Checking a proposed bound for seven Pauli strings on four qubits

Each site has a spin ½ with Pauli matrices X, Y, Z, and a string is a product of these. A bound on the lowest eigenvalue E₀ is claimed by adding the numbered lines. Is the proof sound, and is the claim true?
  (a) H = 3Z₁X₂ + 3X₁Z₂ − Z₁Y₃ − 3Y₂Z₃ + 2X₂Y₃ − 4Y₂Z₄ + 2Z₁Y₃X₄
    (1) 3Z₁X₂ − Z₁Y₃ + 2X₂Y₃ ≥ −4, as the strings commute, and their product keeps the three terms from all being negative
    (2) 3X₁Z₂ + 2Z₁Y₃X₄ − 4Y₂Z₄ ≥ −√29, as these anticommute
    (3) −3Y₂Z₃ ≥ −3
    Claim: E₀ ≥ −7 − √29
  (b) H = −2Z₁X₂ + X₁Z₂ + Z₁Y₃ + Y₂Z₃ + X₂Y₃ − 3Y₂Z₄ + Z₁Y₃X₄
    (1) −2Z₁X₂ − 3Y₂Z₄ ≥ −√13, as these anticommute
    (2) X₁Z₂ + Y₂Z₃ + Z₁Y₃ ≥ −√3, as these anticommute
    (3) X₂Y₃ ≥ −1
    (4) Z₁Y₃X₄ ≥ −1
    Claim: E₀ ≥ −2 − √3 − √13
  (c) H = −3Z₁X₂ + 4X₁Z₂ + 2Z₁Y₃ + 4Y₂Z₃ + 4X₂Y₃ − Y₂Z₄ − 2Z₁Y₃X₄
    (1) −3Z₁X₂ + 4Y₂Z₃ ≥ −5, as these anticommute
    (2) 4X₁Z₂ + 4X₂Y₃ − 2Z₁Y₃X₄ − Y₂Z₄ ≥ −√37, as these anticommute
    (3) 2Z₁Y₃ ≥ −2
    Claim: E₀ ≥ −7 − √37

Proved bounds are rounded outwards (lower ones down, upper ones up). Percentages come from the rounded numbers as printed.

(a) Line by line:
(1) (Z₁X₂)(−Z₁Y₃) = −X₂Y₃, so when the first two terms are negative the third is negative too. The least value is −6, not −4.
(2) (3X₁Z₂ + 2Z₁Y₃X₄ − 4Y₂Z₄)² = 29, so the minimum is −√29.
(3) (−3Y₂Z₃)² = 9, so the minimum is −3.
The left sides add up to H. With line (1) corrected, the argument proves only E₀ ≥ −6 − √29 − 3 = −9 − √29 ≥ −14.3852, against the claimed −7 − √29 ≈ −12.3852.

For an upper bound, start from the uniform mixture with Z₁X₂ = X₂Y₃ = Z₁Y₃X₄ = −1. With c = cos θ and s = sin θ, U = exp(iθG/2) has U†PU = cP + i·sPG if P anticommutes with G. Apply U in turn for
  G = Z₂Y₃Z₄, c₁ = 15/17, s₁ = 8/17
  G = X₁Y₂Y₃, c₂ = 15/17, s₂ = 8/17
  G = Z₁Z₂Z₃, c₃ = 24/25, s₃ = 7/25
Only products of the fixed strings have nonzero means in the starting state, so ⟨Z₁X₂⟩ = −c₁c₃ = −72/85, ⟨X₁Z₂⟩ = −c₁s₂c₃ = −576/1445, ⟨Z₁Y₃⟩ = c₂c₃ = 72/85, ⟨Y₂Z₃⟩ = c₁s₃ = 21/85, ⟨X₂Y₃⟩ = −c₁c₂ = −225/289, ⟨Y₂Z₄⟩ = s₁c₃ = 192/425, ⟨Z₁Y₃X₄⟩ = −c₁c₂c₃ = −216/289. This gives ⟨H⟩ = 3·(−72/85) + 3·(−576/1445) − 72/85 − 3·(21/85) + 2·(−225/289) − 4·(192/425) + 2·(−216/289) ≤ −10.1842. That does not contradict the claim.

On any set of mutually anticommuting strings P, Σ⟨P⟩² ≤ 1, because the operator Σ⟨P⟩P has the mean Σ⟨P⟩² and squares to that same number. These inequalities can be added with weights. The weighted sets
  4 × {Z₁X₂, Y₂Z₃}
  2 × {X₁Z₂, Z₁Y₃, Y₂Z₃}
  1 × {Z₁X₂, Y₂Z₄}
  4 × {X₁Z₂, X₂Y₃, Y₂Z₄}
  4 × {X₁Z₂, Y₂Z₄, Z₁Y₃X₄}
add up to 5⟨Z₁X₂⟩² + 10⟨X₁Z₂⟩² + 2⟨Z₁Y₃⟩² + 6⟨Y₂Z₃⟩² + 4⟨X₂Y₃⟩² + 9⟨Y₂Z₄⟩² + 4⟨Z₁Y₃X₄⟩² ≤ 15. By Cauchy–Schwarz, with each squared coupling divided by its coefficient in that sum,
  ⟨H⟩² ≤ 15·(9/5 + 9/10 + 1/2 + 9/6 + 4/4 + 16/9 + 4/4) = 763/6,
so E₀ ≥ −11.2769. The claim is true, though its proof was not sound.

Hence −11.2769 ≤ E₀ ≤ −10.1842, a gap of 11% of the trial energy's depth below the spectrum's mean (at 0). Numerically (uncertified) E₀ ≈ −10.7385, so the upper bound has 51% of the slack.

(b) Line by line:
(1) (−2Z₁X₂ − 3Y₂Z₄)² = 13, so the minimum is −√13.
(2) (X₁Z₂ + Y₂Z₃ + Z₁Y₃)² = 3, so the minimum is −√3.
(3) (X₂Y₃)² = 1, so the minimum is −1.
(4) (Z₁Y₃X₄)² = 1, so the minimum is −1.
The left sides add up to H. So the proof is sound, and E₀ ≥ −2 − √3 − √13 ≥ −7.3377.

For an upper bound, take these blocks side by side (unnormalized, with Z = 1 on ↑):
  7|↑↑↑⟩ + (6 + 4i)|↑↑↓⟩ + (6 + 4i)|↑↓↑⟩ + 7|↑↓↓⟩ − |↓↑↑⟩ − |↓↑↓⟩ + |↓↓↑⟩ + |↓↓↓⟩ on sites 1, 2 and 4, with ⟨Z₁⟩ = 99/103, ⟨X₂⟩ = ⟨Z₁X₄⟩ = 82/103, ⟨Y₂⟩ = 0, ⟨X₁Z₂⟩ = −26/103, ⟨Z₁X₂⟩ = 86/103, ⟨Y₂Z₄⟩ = 56/103
  |↑⟩ − i|↓⟩ on site 3, with ⟨Y₃⟩ = −1, ⟨Z₃⟩ = 0
A term's mean is the product of its parts' means in the blocks. This gives ⟨H⟩ = −2·(86/103) − 26/103 + (99/103)·(−1) + (82/103)·(−1) − 3·(56/103) + (82/103)·(−1) = −629/103 ≤ −6.1067.

Hence −7.3377 ≤ E₀ ≤ −6.1067, a gap of 20% of the trial energy's depth below the spectrum's mean (at 0). Numerically E₀ ≈ −6.3225, so the lower bound has 82% of the slack.

(c) Line by line:
(1) (−3Z₁X₂ + 4Y₂Z₃)² = 25, so the minimum is −5.
(2) X₂Y₃ and Z₁Y₃X₄ commute, and leave the cross term 2(4X₂Y₃)(−2Z₁Y₃X₄) = −16Z₁X₂X₄. The square is 37 − 16Z₁X₂X₄, so the minimum is −√53, not −√37.
(3) (2Z₁Y₃)² = 4, so the minimum is −2.
The left sides add up to H. With line (2) corrected, the argument proves only E₀ ≥ −5 − √53 − 2 = −7 − √53 ≥ −14.2802, against the claimed −7 − √37 ≈ −13.0828.

For an upper bound, start from the uniform mixture with Z₁X₂ = Z₁Y₃X₄ = 1, X₂Y₃ = −1. Apply U in turn for
  G = Z₁Z₂Z₃, c₁ = 15/17, s₁ = 8/17
  G = X₁Y₂Y₃, c₂ = 12/13, s₂ = 5/13
Then ⟨Z₁X₂⟩ = c₁ = 15/17, ⟨X₁Z₂⟩ = −s₂ = −5/13, ⟨Z₁Y₃⟩ = −c₁c₂ = −180/221, ⟨Y₂Z₃⟩ = −s₁c₂ = −96/221, ⟨X₂Y₃⟩ = −c₂ = −12/13, ⟨Y₂Z₄⟩ = 0, ⟨Z₁Y₃X₄⟩ = c₁c₂ = 180/221. This gives ⟨H⟩ = −3·(15/17) + 4·(−5/13) + 2·(−180/221) + 4·(−96/221) + 4·(−12/13) − 2·(180/221) = −2845/221 ≤ −12.8733. That does not contradict the claim.

The weighted sets
  4 × {Z₁X₂, Y₂Z₃}
  3 × {X₁Z₂, Z₁Y₃, Y₂Z₃}
  3 × {X₁Z₂, Y₂Z₃, Z₁Y₃X₄}
  5 × {X₁Z₂, X₂Y₃, Y₂Z₄}
add up to 4⟨Z₁X₂⟩² + 11⟨X₁Z₂⟩² + 3⟨Z₁Y₃⟩² + 10⟨Y₂Z₃⟩² + 5⟨X₂Y₃⟩² + 5⟨Y₂Z₄⟩² + 3⟨Z₁Y₃X₄⟩² ≤ 15. By Cauchy–Schwarz,
  ⟨H⟩² ≤ 15·(9/4 + 16/11 + 4/3 + 16/10 + 16/5 + 1/5 + 4/3) = 7505/44,
so E₀ ≥ −13.0602. The claim is true, though its proof was not sound.

Hence −13.0602 ≤ E₀ ≤ −12.8733, a gap of 1.5% of the trial energy's depth below the spectrum's mean (at 0). Numerically E₀ ≈ −12.9643, so the lower bound has 51% of the slack.